Twelve impenetrable particles of unequal masses

Point particles of masses 4, 6, 6, 1, 4, 4, 1, 3, 6, 6, 6 and 4 keep that order in a hard box of length 1. H = −Σ(1/mᵢ)∂ᵢ², and ψ vanishes at every contact, so this is a billiard in a 12-simplex. Bound its ground energy E, in units of π².

Bounds are rounded outwards (lower ones down, upper ones up). Percentages come from the printed bounds.

Equal masses m are free fermions with E = 650/m, and adding mass lowers E, so 325/3 ≤ E ≤ 650.

Let s₀, …, s₁₂ be the gaps. Their product φ is positive, and its local energy Hφ/φ, whose minimum is a lower bound (Barta), is 1/(2s₀s₁) + 1/(3s₁s₂) + 1/(3s₂s₃) + 2/(s₃s₄) + 1/(2s₄s₅) + 1/(2s₅s₆) + 2/(s₆s₇) + 2/(3s₇s₈) + 1/(3s₈s₉) + 1/(3s₉s₁₀) + 1/(3s₁₀s₁₁) + 1/(2s₁₁s₁₂). Apply AM–GM with the weights (5, 3, 3, 8, 3, 3, 8, 4, 3, 4, 3, 5)/52. The resulting monomial is least at s = (5, 8, 6, 11, 11, 6, 11, 12, 7, 7, 7, 8, 5)/104, so π²E ≥ 8×52³/(5¹⁰·6¹²·7²¹·8³²·11³³·12²²·18¹²·20¹⁰·24⁴)^(1/52), or E ≥ 120.8.

Dropping the kinetic energy of every (k + 1)-th particle turns it into a wall that may stand anywhere. A block between walls costs e/length², and by Hölder the blocks together cost at least (Σ∛e)³. Unequal blocks are triangles and tetrahedra, certified by finite elements. Their e and all cube roots are rounded down.

k | frozen particles | blocks' masses and e | cost
1 | 1, 3, 5, 7, 9, 11 | (6) 1/6; (1) 1; (4) 1/4; (3) 1/3; (6) 1/6; (4) 1/4 | (0.550 + 1 + 0.629 + 0.693 + 0.550 + 0.629)³ ≥ 66.47
1 | 2, 4, 6, 8, 10, 12 | (4) 1/4; (6) 1/6; (4) 1/4; (1) 1; (6) 1/6; (6) 1/6 | (0.629 + 0.550 + 0.629 + 1 + 0.550 + 0.550)³ ≥ 59.68
2 | 1, 4, 7, 10 | (6, 6) 5/6; (4, 4) 5/4; (3, 6) 1.214; (6, 4) 1.031 | (0.941 + 1.077 + 1.066 + 1.010)³ ≥ 68.61
2 | 2, 5, 8, 11 | (4) 1/4; (6, 1) 2.475; (4, 1) 2.812; (6, 6) 5/6; (4) 1/4 | (0.629 + 1.352 + 1.411 + 0.941 + 0.629)³ ≥ 122.1
2 | 3, 6, 9, 12 | (4, 6) 1.031; (1, 4) 2.812; (1, 3) 3.111; (6, 6) 5/6 | (1.010 + 1.411 + 1.459 + 0.941)³ ≥ 112.0
3 | 1, 5, 9 | (6, 6, 1) 5.220; (4, 1, 3) 6.515; (6, 6, 4) 2.713 | (1.734 + 1.867 + 1.394)³ ≥ 124.6
3 | 2, 6, 10 | (4) 1/4; (6, 1, 4) 5.466; (1, 3, 6) 6.090; (6, 4) 1.031 | (0.629 + 1.761 + 1.826 + 1.010)³ ≥ 142.7
3 | 3, 7, 11 | (4, 6) 1.031; (1, 4, 4) 6.327; (3, 6, 6) 3.054; (4) 1/4 | (1.010 + 1.849 + 1.450 + 0.629)³ ≥ 120.4
3 | 4, 8, 12 | (4, 6, 6) 2.713; (4, 4, 1) 6.327; (6, 6, 6) 7/3 | (1.394 + 1.849 + 1.326)³ ≥ 95.38

Each particle moves in k of its k + 1 rows, so E ≥ 66.47 + 59.68 ≥ 126.1, E ≥ (68.61 + 122.1 + 112.0)/2 ≥ 151.3 and E ≥ (124.6 + 142.7 + 120.4 + 95.38)/3 ≥ 161.0. From above, try Πsᵃ, with a power a for each gap.

gap | adjacent Σ1/m | a | Σ(1/m)/(2a − 1) | mean s
s₀ | 1/4 | 5/4 | 1/6 | 3.5/52.5 = 0.067
s₁ | 1/4 + 1/6 = 5/12 | 5/4 | 5/18 | 3.5/52.5 = 0.067
s₂ | 1/6 + 1/6 = 1/3 | 5/4 | 2/9 | 3.5/52.5 = 0.067
s₃ | 1/6 + 1 = 7/6 | 2 | 7/18 | 5/52.5 = 0.095
s₄ | 1 + 1/4 = 5/4 | 2 | 5/12 | 5/52.5 = 0.095
s₅ | 1/4 + 1/4 = 1/2 | 3/2 | 1/4 | 4/52.5 = 0.076
s₆ | 1/4 + 1 = 5/4 | 2 | 5/12 | 5/52.5 = 0.095
s₇ | 1 + 1/3 = 4/3 | 2 | 4/9 | 5/52.5 = 0.095
s₈ | 1/3 + 1/6 = 1/2 | 3/2 | 1/4 | 4/52.5 = 0.076
s₉ | 1/6 + 1/6 = 1/3 | 5/4 | 2/9 | 3.5/52.5 = 0.067
s₁₀ | 1/6 + 1/6 = 1/3 | 5/4 | 2/9 | 3.5/52.5 = 0.067
s₁₁ | 1/6 + 1/4 = 5/12 | 5/4 | 5/18 | 3.5/52.5 = 0.067
s₁₂ | 1/4 | 5/4 | 1/6 | 3.5/52.5 = 0.067

With Σ(2a + 1) = 52.5 and the fourth column's sum, Dirichlet's integral gives π²E ≤ 51.5×50.5×(67/18)/4. A polynomial factor improves on it:

degree | terms | E ≤ | excess over 161.0 | time
0 | 1 | 245.3 | 52% | 6 ms
1 | 13 | 241.7 | 50% | 6 ms
2 | 91 | 222.4 | 38% | 20 ms
3 | 455 | 216.7 | 35% | 0.7 s

So 161.0 ≤ E ≤ 216.7, where the lower bound is that of k = 3. The last trial state has the mean gaps (0.059, 0.068, 0.065, 0.098, 0.100, 0.075, 0.101, 0.103, 0.075, 0.065, 0.064, 0.068, 0.059).